One electron on the bare nuclei of C₃H₄Cl₂ (SMILES C=CC(Cl)Cl)

The 9 nuclei of C₃H₄Cl₂ are fixed by this idealized Z-matrix, in bohr and degrees:
C1
C2 C1 2.55
C3 C2 2.85 C1 125
Cl4 C3 3.35 C2 109 C1 −120
Cl5 C3 3.35 C2 109 C1 120
H6 C1 2.05 C2 122 C3 0
H7 C1 2.05 C2 121 C3 180
H8 C2 2.05 C1 119 H6 180
H9 C3 2.05 C2 112 C1 0
One nonrelativistic electron in ℝ³ has H = −½Δ − Σ Zᵢ/rᵢ in atomic units. We enclose the deepest levels of this ion, C₃H₄Cl₂⁵⁵⁺.

Bounds are rounded outwards (lower ones down, upper ones up). Percentages come from the printed numbers.

Near a nucleus Z, the other 8 attract by Φ + U₁ + U₂ + …, where the multipole Uₗ has the angular mean square (Mₗrˡ)²/(2l+1), so M₁ is the field. Its 1s level should be near e = −Z²/2 − Φ. Distances are shown rounded, but all sums use them unrounded.
Cl4 and Cl5: Φ = 6/7.09 + 6/5.06 + 6/3.35 + 17/5.49 + 1/7.72 + 1/8.69 + 1/5.57 + 1/4.45 ≈ 7.572, so e ≈ −152.072. The fields at Cl4, 0.56 from Cl5, 0.53 from C3, 0.23 from C2, 0.12 from C1 and 4 more, combine to M₁ = 1.40; M₂ = 0.266 and M₃ = 0.056.

Cutting space into disjoint balls and their exterior, with Neumann conditions, lowers every level. For a nucleus alone in a ball of radius d, the slopes of hydrogen's regular s and p solutions at Zd give floors, in units of Z²: Cl (d = 0.9) has its first two levels above −0.501×289 and −0.126×289; C (d = 0.7) has no level under −0.522×36; H (d = 0.6) has no level under −2.557. In Cl4's ball the others attract by at most Σ Z/(distance − 0.9) ≈ 6/6.19 + 6/4.16 + 6/2.45 + 17/4.59 + 1/6.82 + 1/7.79 + 1/4.67 + 1/3.55, which rounds up to 9.4. The exterior's potential is harmonic, so it is lowest on some ball's surface. For each ball, here are that attraction, the floors under its first two levels, and the floor under the potential on its surface.
ball | others | first | second | surface
C1 | 12.1 | −30.9 | – | −20.7
C2 | 15.5 | −34.3 | – | −24.1
C3 | 18.6 | −37.4 | – | −27.2
Cl4, Cl5 | 9.4 | −154.2 | −45.9 | −28.3
H9 (the worst H) | 16.7 | −19.3 | – | −18.4
So at most 2 levels lie under ρ = −45.9, set by Cl4's second level, and the ground energy is at least −154.2, against −1568 for the united atom. The balls tried give no ρ a full hartree above the 1s levels of C, so those aren't enclosed.

With that count, Temple's lower bound lies about σ²/(−45.9 − e) under the energy of a trial function with variance σ². A plain 1s has σ² ≈ M₁²/Z² + 9M₂²/2Z⁴ + 45M₃²/Z⁶. The factor 1 + Σ Uₗ(1/(lZ²) + r/((l+1)Z)), over l ≤ L, cancels those multipoles and gains about 9M₁²/4Z⁴ + 15M₂²/2Z⁶ + 525M₃²/8Z⁸.
Cl4 and Cl5: σ² ≈ 1.40²/289 + 0.266²/18560 + 0.056²/536390 ≈ 0.0068, and with every remainder bounded it is at most 0.0069, costing 0.0069/106 = 6.5×10⁻⁵. Polarizing gains 5.3×10⁻⁵ + 2.2×10⁻⁸ + 3.0×10⁻¹¹, and leaves σ² ≤ 4.2×10⁻⁶, 2.7×10⁻⁸, 2.1×10⁻⁸ for L = 1, 2, 3.

Lehmann's method treats the 2 functions together: if (H−λ)(H−ρ) is negative on the span of m of them, m levels lie between λ and ρ. Terms between sites are bounded by Cauchy–Schwarz. This and Ritz's upper bounds take 0.2 s of interval arithmetic. The table has each level's enclosure without polarization, its widths before rounding as L grows, and the best enclosure.
level | near | L=0 | widths at L=1, 2, 3 | best | width/Φ
1 | Cl4/Cl5 | [−152.072386, −152.072321] | 4×10⁻⁸, 2×10⁻¹⁰, 2×10⁻¹⁰ | [−152.072374441, −152.072374439] | 3×10⁻⁸%
2 | Cl4/Cl5 | [−152.072386, −152.072321] | 4×10⁻⁸, 2×10⁻¹⁰, 2×10⁻¹⁰ | [−152.072374441, −152.072374439] | 3×10⁻⁸%

Cl4 and Cl5, 5.49 apart, have an element of H − e of at most 6×10⁻¹⁷ between their functions. Levels 1 and 2 aren't resolved, and differ by at most 2.0×10⁻⁹. The balls' −154.2 was 1.4% too low.